Where are the electrons of Th¹⁷⁺?

The thorium ion Th¹⁷⁺ has 73 electrons and a fixed nucleus, with H = Σᵢ(−½∇ᵢ² − 90/rᵢ) + W (continuum, nonrelativistic, atomic units), where W sums 1/rᵢⱼ over 2628 pairs. Let n count the electrons within R of the nucleus. Bound ⟨n⟩ in an exact ground state, of energy E, for R = 0.022, 0.076, 0.2, 0.59 and 1.2 bohr.

Bounds are rounded outwards (lower ones down, upper ones up). The gap and percentages come from the printed numbers.

The Hartree–Fock determinant [Xe] 4f¹⁴ 5d⁵ ⁶S gives E ≤ −24268. So for any number t, a lower bound L on H + tn gives, in the ground state, t⟨n⟩ ≥ L − E ≥ L + 24268. Smearing the 73 electrons to Gaussians of width s lowers their repulsion, and their difference from a screening charge (charges q shaped like exp(−r²/a²)) has a positive Coulomb energy. Dropping that square gives Onsager's inequality W ≥ Σᵢu(rᵢ) − D, with u(r) = maxₛ[Σq erf(r/√(a² + s²))/r − 1/(√(2π)s)] and D = ΣΣqq′/√(π(a² + a′²)). That leaves independent electrons, whose lowest levels we add up. At t = 0, (q, a) = (3.4, 0.022), (13.6, 0.08), (32.3, 0.24), (23.6, 0.58) gives D ≤ 8496.53 (the unrounded sum of self-energies near 210, 922, 1734, 383 and cross terms near 629, 514, 156, 1959, 619, 1370). At a few radii, with one term for each Gaussian and the smeared electron's self-energy last, adding the terms as rounded:

r | best s | u(r) | screened charge 90 − ru
0.01 | 0.012 | 145 + 189 + 152 + 46 − 33 = 499 | 85.0
0.03 | 0.017 | 99 + 180 + 151 + 46 − 23 = 453 | 76.4
0.1 | 0.036 | 34.0 + 121.5 + 142.1 + 45.4 − 11.1 = 331.9 | 56.8
0.3 | 0.084 | 11.3 + 45.3 + 97.4 + 41.8 − 4.7 = 191.1 | 32.7
1 | 0.33 | 3.40 + 13.60 + 32.28 + 22.80 − 1.21 = 70.87 | 19.1

Lower bounds on the filled levels of −½∇² − 90/r + u are 1s² −3567.40, 2s² −630.89, 2p⁶ −612.06, 3s² −168.75, 3p⁶ −159.20, 3d¹⁰ −140.92, 4s² −52.00, 4p⁶ −47.54, 4d¹⁰ −39.09, 4f¹⁴ −27.40, 5s² −20.31, 5p⁶ −18.49, 5d⁵ −15.22, so E ≥ −16162.24 − 8496.53 ≥ −24659. That gap, 391 or 1.6% of the upper bound's size, gets divided by t, so t can't be small, while a large t distorts the atom.

The term tn is a barrier of radius R for t > 0, which bounds the count from below, and a well for t < 0, which bounds it from above. The screening is refitted each time. The table has the best t tried from a round series, and, if that gives information, a smaller and a larger one.

R | t | L | count
0.022 | 1000 | −22798 | ≥ 1.4
0.022 | 2000 | −21174 | ≥ 1.5
0.022 | 5000 | −18160 | ≥ 1.2
0.022 | −700 | −26107 | ≤ 2.7
0.022 | −1500 | −27930 | ≤ 2.5
0.022 | −3000 | −32015 | ≤ 2.6
0.076 | 150 | −23216 | ≥ 7.0
0.076 | 300 | −21901 | ≥ 7.8
0.076 | 700 | −19171 | ≥ 7.2
0.076 | −150 | −26241 | ≤ 13.2
0.076 | −300 | −27986 | ≤ 12.4
0.076 | −700 | −33585 | ≤ 13.4
0.2 | 70 | −22795 | ≥ 21.0
0.2 | 150 | −20947 | ≥ 22.1
0.2 | 300 | −18610 | ≥ 18.8
0.2 | −50 | −26126 | ≤ 37.2
0.2 | −100 | −27749 | ≤ 34.9
0.2 | −200 | −31497 | ≤ 36.2
0.59 | 20 | −23486 | ≥ 39.1
0.59 | 50 | −21998 | ≥ 45.4
0.59 | 100 | −20245 | ≥ 40.2
0.59 | −50 | −27912 | ≤ 72.9
0.59 | −100 | −31452 | ≤ 71.9
0.59 | −200 | −38692 | ≤ 72.2
1.2 | 20 | −23309 | ≥ 47.9
1.2 | 50 | −21622 | ≥ 52.9
1.2 | 100 | −19553 | ≥ 47.1
1.2 | −700 | −75746 | ≤ 73.6 (no information)

For the barrier of height 50 and radius 0.59, (q, a) = (2.5, 0.019), (9.5, 0.063), (20.1, 0.16), (40.8, 0.7) gives D ≤ 6746.34 and, per electron, the lower bounds 1s² −3558.65, 2s² −620.85, 2p⁶ −602.33, 3s² −154.56, 3p⁶ −145.51, 3d¹⁰ −128.34, 4s² −29.26, 4p⁶ −25.67, 4d¹⁰ −19.77, 5s² −19.59, 5p⁶ −17.51, 4f¹⁴ −13.74, 5d⁵ −13.06, so H + tn ≥ −15250.70 − 6746.34 ≥ −21998. Hence ⟨n⟩ ≥ (−21998 + 24268)/50 ≥ 45.4. Keeping the screening of t = 0 would give only 37.2.

For the well of depth 100 and radius 0.59, (q, a) = (1.6, 0.016), (5.4, 0.043), (15.3, 0.11), (50.8, 0.32) gives D ≤ 9487.74 and, per electron, the lower bounds 1s² −3647.25, 2s² −712.05, 2p⁶ −692.94, 3s² −251.72, 3p⁶ −242.01, 3d¹⁰ −223.41, 4s² −138.01, 4p⁶ −133.40, 4d¹⁰ −124.67, 4f¹⁴ −112.48, 5s² −78.65, 5p⁶ −76.63, 5g⁵ −76.55, so H + tn ≥ −21963.51 − 9487.74 ≥ −31452. Hence ⟨n⟩ ≤ (−31452 + 24268)/(−100) ≤ 71.9. Keeping the screening of t = 0 would give only 72.5.

Taking the best rows, and that the count lies between 0 and 73:

R | subshells with ⟨r⟩ < R | determinant's count | certified count | enclosed charge 90 − ⟨n⟩
0.022 | 1s | 2.0 | 1.5 to 2.5 | 87.5 to 88.5
0.076 | 1s 2s 2p | 10.0 | 7.8 to 12.4 | 77.6 to 82.2
0.2 | 1s 2s 2p 3s 3p 3d | 27.7 | 22.1 to 34.9 | 55.1 to 67.9
0.59 | 1s 2s 2p 3s 3p 3d 4s 4p 4d 4f | 60.0 | 45.4 to 71.9 | 18.1 to 44.6
1.2 | 1s 2s 2p 3s 3p 3d 4s 4p 4d 4f 5s 5p 5d | 72.1 | 52.9 to 73.0 | 17.0 to 37.1

The intervals span 50%, 46%, 46%, 44% and 28% of the determinant's counts. On average at most 20.1 electrons lie beyond 1.2 bohr.